He⁺ in an anisotropic trap: a lower bound from the local energy, built term by term

An electron moves at distance r from a charge 2 fixed at the origin, and at distance ρ from the z axis. A harmonic trap centred on the origin has frequency 0.6 along z and 2 across. E is the ground-state energy. In atomic units
  H = −∇²/2 + V, with V = −2/r + 2ρ² + 9z²/50.
A large variational calculation gives E ≈ −1.29226 (computed). The task is to prove a lower bound without a basis set.

The configurations are 0 ≤ ρ ≤ r, and V = −2/r + 9r²/50 + 91ρ²/50. The lowest state is unique and has no nodes, so it is a function of r and ρ. With Δ = ∇²,
  |∇r|² = 1, |∇ρ|² = 1, ∇r·∇ρ = ρ/r, Δr = 2/r, Δρ = 1/ρ.

The local energy of φ = exp(−S) is
  W = Hφ/φ = V + ΔS/2 − |∇S|²/2.
For any state ψ of this form, integration by parts gives ⟨ψ|H − W|ψ⟩ = ∫|∇ψ − ψ∇φ/φ|²/2 ≥ 0, so E ≥ inf W (Barta's inequality). Here S must be finite inside the region. It may have cusps, but no kink across a surface, which would add a delta function to W. W is concave in the coefficients of S, so optimizing them is a convex problem with one constraint for each configuration, and only a few constraints are active. Adding a multiple of f to S changes W at the rate Δf/2 − ∇S·∇f. It can raise the best bound by at most its coefficient times the sum of these rates, weighted by the active constraints' Lagrange multipliers. Limits are for ε → 0⁺. Where W diverges, the constraint is that its leading coefficient is not negative, and the rates are those of that coefficient. The rates use the printed coefficients. Multipliers and optimized values are only computed. The multipliers add up to 1, apart from those where W diverges, and negligible ones are left out. “Proved” means that W ≥ the bound, with its denominators cleared, was verified rigorously for all configurations by Bernstein subdivision. Proved bounds are rounded down, and the gaps and their percentages come from the bounds and E as printed.

Start with S = αr, for which
  W = (α − 2)/r − α²/2 + 9r²/50 + 91ρ²/50.
With α = 2.1, E ≥ −1.98 is proved, which leaves a gap of 0.69 to the computed E.
At the optimum, the active constraint is:
  (1) r = 0.49, ρ = 0 (along the axis): multiplier 1
Constraint (1) lies on ρ = 0, where
  W = (α − 2)/r − α²/2 + 9r²/50.

Each new term comes from a scan of simple ones, with constants sized from the variational wave function. Every candidate in turn is added, with all the coefficients roughly optimized, and one is picked by how much of the gap it closes, with a penalty for a long Δf. The other candidates shown are sampled afterwards, favouring those that gain, but leaving out any that beat it or nearly tie. Pairs of the candidates shown are tried too, though some may be skipped. A pair is kept only if it looks clearly better than those tried that include the term picked and have no tiny coefficient. The search also tries dropping a term that it added earlier, or changing any constant in it. These tries are reported only when they are adopted.

Round 1. About 80 candidates are tried for a term βf, including these:
  f = r(r² − ρ²)/(0.5 + r), Δf = 4(4r² − 3ρ² + 8r³ − 4rρ² + 4r⁴)/(r(1 + 2r)³).
  f = (r² − ρ²)²/(0.2 + r)², Δf = 50(6r + 10r² + 50ρ² − 25r³ + 175rρ²)(r² − ρ²)/(r(1 + 5r)⁴).
  f = rρ²/(0.5 + r), Δf = 4r/(0.5 + r) + 6ρ²/(r(0.5 + r)) − 8ρ²/(0.5 + r)² + 2rρ²/(0.5 + r)³.
  f = r(r² − ρ²)/(0.2 + r), Δf = 10(4r² − 3ρ² + 20r³ − 10rρ² + 25r⁴)/(r(1 + 5r)³).
  f = ρ⁴/(0.5 + r)³, Δf = 16ρ²/(0.5 + r)³ − 30ρ⁴/(r(0.5 + r)⁴) + 12ρ⁴/(0.5 + r)⁵.
  f = r²/(2 + r), Δf = 6/(2 + r) − 6r/(2 + r)² + 2r²/(2 + r)³.
  f = ln(1 + r²), Δf = 6/(1 + r²) − 4r²/(1 + r²)².
With all the coefficients optimized again:
  f | rate at (1) | best β | bound
  r(r² − ρ²)/(0.5 + r) | −0.15 | −0.30 | −1.92
  (r² − ρ²)²/(0.2 + r)² | −1.1 | −0.13 | −1.85
  rρ²/(0.5 + r) | 0.99 | 0.58 | −1.43
  r(r² − ρ²)/(0.2 + r) | −0.49 | −0.30 | −1.82
  ρ⁴/(0.5 + r)³ | 0 | no gain (meaning under about 1% of what is left to gain)
  r²/(2 + r) | 0.24 | 0.16 | −1.92
  ln(1 + r²) | 0.45 | 0.056 | −1.93
Keep rρ²/(0.5 + r), so that S = αr + βrρ²/(0.5 + r).
With β = 0.6 and α = 2.083, E ≥ −1.429 is proved, which leaves a gap of 0.14.
At the optimum, the active constraints are:
  (1) r = 0.31, ρ = 0 (along the axis): multiplier 0.53
  (2) r = 0.7, ρ = 0.7 (perpendicular to the axis): multiplier 0.47
Constraint (2) lies on r = ρ, where
  W = (α − 2)/ρ + 2ρ² + 5βρ/(0.5 + ρ) − 4βρ²/(0.5 + ρ)² + βρ³/(0.5 + ρ)³ − (α + 3βρ²/(0.5 + ρ) − βρ³/(0.5 + ρ)²)²/2.

Round 2. About 80 candidates are tried for a term γf, including these:
  f = ρ²/(0.2 + r²), Δf = 4/(0.2 + r²) − 14ρ²/(0.2 + r²)² + 8r²ρ²/(0.2 + r²)³.
  f = ρ²/(0.2 + r)², Δf = 4/(0.2 + r)² − 12ρ²/(r(0.2 + r)³) + 6ρ²/(0.2 + r)⁴.
  f = r²ρ²/(0.2 + r²), Δf = 4r²/(0.2 + r²) + 14ρ²/(0.2 + r²) − 22r²ρ²/(0.2 + r²)² + 8r⁴ρ²/(0.2 + r²)³.
  f = r², Δf = 6.
  f = ln(1 + r²).
  f = r²/(2 + r).
With all the coefficients optimized again:
  f | rates at (1), (2) | weighted sum | best γ | bound
  ρ²/(0.2 + r²) | 6.8, −3.0 | 2.2 | 0.0087 | −1.415
  ρ²/(0.2 + r)² | 7.7, −2.1 | 3.1 | 0.013 | −1.399
  r²ρ²/(0.2 + r²) | 0.649, −1.15 | −0.20 | −0.18 | −1.406
  r² | 1.7, −0.75 | 0.55 | 0.12 | −1.360
  ln(1 + r²) | 1.4, −0.94 | 0.30 | 0.14 | −1.388
  r²/(2 + r) | 0.61, −0.36 | 0.15 | 0.37 | −1.371
Keep r², so that S = αr + βrρ²/(0.5 + r) + γr².
With γ = 0.124, β = 0.49 and α = 2.03, E ≥ −1.362 is proved, which leaves a gap of 0.070.
At the optimum, the active constraints are:
  (1) r = 0.26, ρ = 0 (along the axis): multiplier 0.46
  (2) r = 0.78, ρ = 0.78 (perpendicular to the axis): multiplier 0.39
  (3) r = 1.2, ρ = 0 (along the axis): multiplier 0.15

Round 3. About 70 candidates are tried for a term δf, including these:
  f = (r² − ρ²)²/r², Δf = −2 + 16ρ²/r² − 14ρ⁴/r⁴.
  f = ρ⁴/(0.2 + r)³, Δf = 16ρ²/(0.2 + r)³ − 30ρ⁴/(r(0.2 + r)⁴) + 12ρ⁴/(0.2 + r)⁵.
  f = ρ²/(0.2 + r)².
  f = (r² − ρ²)²/(0.2 + r)³, Δf = 750(2r − 5r² + 25ρ² − 25r³ + 75rρ²)(r² − ρ²)/(r(1 + 5r)⁵).
With all the coefficients optimized again:
  f | rates at (1), (2), (3) | weighted sum | best δ | bound
  (r² − ρ²)²/r² | −2.1, 0, −6.6 | −2.0 | −0.0080 | −1.349
  ρ⁴/(0.2 + r)³ | 0, −2.3, 0 | −0.90 | −0.010 | −1.352
  ρ²/(0.2 + r)² | 9.5, −1.8, 1.0 | 3.8 | 0.0096 | −1.330
  (r² − ρ²)²/(0.2 + r)³ | −1.3, 0, −3.4 | −1.1 | −0.011 | −1.351
Keep ρ²/(0.2 + r)², so that S = αr + βrρ²/(0.5 + r) + γr² + δρ²/(0.2 + r)².
With δ = 0.01, γ = 0.12, β = 0.473 and α = 2.004, E ≥ −1.332 is proved, which leaves a gap of 0.040.
At the optimum, the active constraints are:
  (1) r = 0.65, ρ = 0.65 (perpendicular to the axis): multiplier 0.63
  (2) r = 1.04, ρ = 0 (along the axis): multiplier 0.15
  (3) r = 0.3, ρ = 0 (along the axis): multiplier 0.14
  (4) r = 0.1, ρ = 0.1 (perpendicular to the axis): multiplier 0.08

Round 4. About 70 candidates are tried for a term ηf, including these:
  f = (r² − ρ²)²/(0.5 + r)², Δf = 16(3r + 2r² + 10ρ² − 2r³ + 14rρ²)(r² − ρ²)/(r(1 + 2r)⁴).
  f = ρ⁴/(0.2 + r)³.
  f = r²ρ²/(1 + r²), Δf = 4r²/(1 + r²) + 14ρ²/(1 + r²) − 22r²ρ²/(1 + r²)² + 8r⁴ρ²/(1 + r²)³.
  f = ρ³/r², Δf = 9ρ/r² − 10ρ³/r⁴.
  f = rρ²/(1 + r²), Δf = 4r/(1 + r²) + 6ρ²/(r(1 + r²)) − 18rρ²/(1 + r²)² + 8r³ρ²/(1 + r²)³.
With all the coefficients optimized again:
  f | rates at (1), (2), (3), (4) | weighted sum | best η | bound
  (r² − ρ²)²/(0.5 + r)² | 0, −2.6, 0.091, 0 | −0.38 | −0.010 | −1.327
  ρ⁴/(0.2 + r)³ | −1.9, 0, 0, 1.1 | −1.1 | −0.0053 | −1.325
  r²ρ²/(1 + r²) | 0.11, 1.0, 0.17, 0.080 | 0.25 | 0.065 | −1.322
  ρ³/r² | −3.4, 0, 0, −7.1 | −2.7 | −0.0023 | −1.326
  rρ²/(1 + r²) | −0.62, 1.0, 0.55, 0.43 | −0.13 | −0.22 | −1.306
Keep rρ²/(1 + r²), so that S = αr + βrρ²/(0.5 + r) + γr² + δρ²/(0.2 + r)² + ηrρ²/(1 + r²).
With η = −0.22, δ = 0.008, γ = 0.13, β = 0.6718 and α = 2.001, E ≥ −1.3068 is proved, which leaves a gap of 0.015.

In all, S = 2.001r + 0.6718rρ²/(0.5 + r) + 0.13r² + 0.008ρ²/(0.2 + r)² − 0.22rρ²/(1 + r²)
gives E ≥ −1.3068. The gap is 2.1% of the first one. Optimized, all the terms give −1.3061, and leaving out one that was added earlier would give:
  without rρ²/(0.5 + r): −1.403
  without r²: −1.384
  without ρ²/(0.2 + r)²: −1.342